44 particles with the logarithmic repulsion −ln r in a periodic 2D cell

44 identical classical particles lie in a periodic cell of area 44, which is a rhombus with cos γ = 1/4. They and their images interact by v(r) = −ln r, in a uniform neutralizing background. Enclose e₀, the least value of the energy per particle e.

Bounds, including those on the frustration, are rounded outwards (lower ones down, upper ones up). Gaps come from the printed bounds.

The edges are 6.741, 6.741, and the wave exp(2πik·x) with indices (n₁ n₂) has k² = q/85.206, where q = 2n₁² + 2n₂² − n₁n₂. Take Ewald's split v = s + w with s = ½E₁(πr²), and let a hat denote the Fourier transform. Then e = b + ½ Σ s(r) + ½ Σ m ŵ(k). The first sum is over a particle's partners and images, averaged over particles, and the second over k ≠ 0, with m = |Σ exp(2πik·x)|²/1936. The constant is b = [−ŝ(0) − w(0)]/2 = −0.680486. Both sums are nonnegative, so e₀ ≥ −0.6805.

A Bravais lattice fits if its reciprocal basis has integer indices with determinant ±44. The best found are:
basis | q | first three r (partners) | ½ Σ s | ½ Σ m ŵ | e, at most
(6 −2) (1 7) | 92, 93 | 1.039 (2), 1.045 (2), 1.152 (2) | 0.00934 | 0.01155 | −0.65959
(3 −5) (7 3) | 83, 95 | 0.987 (2), 1.056 (2), 1.226 (2) | 0.010328 | 0.012916 | −0.65724
(6 4) (5 −4) | 80, 102 | 0.969 (2), 1.094 (2), 1.197 (2) | 0.01053 | 0.01321 | −0.65674
(4 −4) (5 6) | 80, 92 | 0.969 (2), 1.039 (2), 1.336 (2) | 0.01128 | 0.01422 | −0.65498
None of 304 numerical descents beats the first.

Following Delsarte and Yudin, move a function g(x) = Σ g_k cos(2πk·x)/44 from the first sum to the second. Both stay nonnegative if g lies below s summed over images and g_k ≥ −ŵ(k), and the bound rises by [g₀ − g(0)]/2. Linear programs find g, and Taylor bounds on boxes prove the inequality. Gaps are relative to the 0.0209 between b and the upper bound. Unused waves have g_k = 0, so their ½ Σ m ŵ is dropped, which is listed for the best trial on the same scale. The relaxed (dual) optimum can give an unused wave an impossible m ≤ −0.002, and the first with k² < 5.5 is named.
q up to | waves | lower bound | gap | dropped | violated | seconds
27 | 42 | −0.6791 | 93% | 55% | m(4 1) = −0.64 | 0.1
57 | 94 | −0.6731 | 65% | 55% | m(4 −3) = −0.30 | 0.3
95 | 158 | −0.6710 | 55% | 8.9% | m(7 5) = −0.056 | 0.9
188 | 306 | −0.66064 | 5.0% | under 0.1% | m(8 −4) = −0.14 | 0.6
282 | 464 | −0.66037 | 3.7% | under 0.1% | m(11 −3) = −0.090 | 2.3
428 | 700 | −0.66036 | 3.7% | under 0.1% | m(15 6) = −0.076 | 3.1
So −0.66036 ≤ e₀ ≤ −0.65959.

Some waves of the best certificate, with m averaged over those related by symmetry (uncertified; 0 means zero within the solvers' tolerance):
indices | number | q | k | ŵ | ŵ + g_k | m, relaxed | m, trial
(1 0) | 4 | 2 | 0.153 | 6.30 | 6.30 | 0 | 0
(1 1) | 2 | 3 | 0.188 | 4.05 | 4.05 | 0 | 0
(1 −1) | 2 | 5 | 0.242 | 2.26 | 2.26 | 0 | 0
(5 5) | 2 | 75 | 0.938 | 0.0114 | 0.00285 | 0 | 0
(4 −4) | 2 | 80 | 0.969 | 0.00888 | 0.0014 | 0 | 0
(6 −1) | 4 | 80 | 0.969 | 0.00888 | 0.0014 | 0 | 0
(6 4) | 4 | 80 | 0.969 | 0.00888 | 0.0015 | 0 | 0
(5 −3) | 4 | 83 | 0.987 | 0.00766 | 0.00073 | 0 | 0
(6 −2) | 4 | 92 | 1.039 | 0.00496 | 0 | 0.11 | 0.50
(6 5) | 4 | 92 | 1.039 | 0.00496 | 0 | 0.090 | 0
(7 2) | 4 | 92 | 1.039 | 0.00496 | 0 | 0.095 | 0
(7 1) | 4 | 93 | 1.045 | 0.00473 | 0 | 0.063 | 0.50
(7 3) | 4 | 95 | 1.056 | 0.00430 | 0 | 0.18 | 0
(7 0) | 4 | 98 | 1.072 | 0.00373 | 0 | 0.28 | 0
(5 −4) | 4 | 102 | 1.094 | 0.00309 | 0 | 0.25 | 0
(7 4) | 4 | 102 | 1.094 | 0.00309 | 0 | 0.24 | 0
(7 −1) | 4 | 107 | 1.121 | 0.00245 | 0 | 0.092 | 0
(6 −3) | 4 | 108 | 1.126 | 0.00234 | 0 | 0.046 | 0
(6 6) | 2 | 108 | 1.126 | 0.00234 | 0 | 0.14 | 0
(7 5) | 4 | 113 | 1.152 | 0.00186 | 0.00011 | 0 | 0.50
Over all waves, and from unrounded values, the trial's ½ Σ (ŵ + g_k) m is 29% of the gap, with 14% from (7 5), and its pairs' s − g is the rest.

The infinite triangular crystal has e = −0.660559. This cell provably frustrates it, by between 0.00019 and 0.00097 per particle.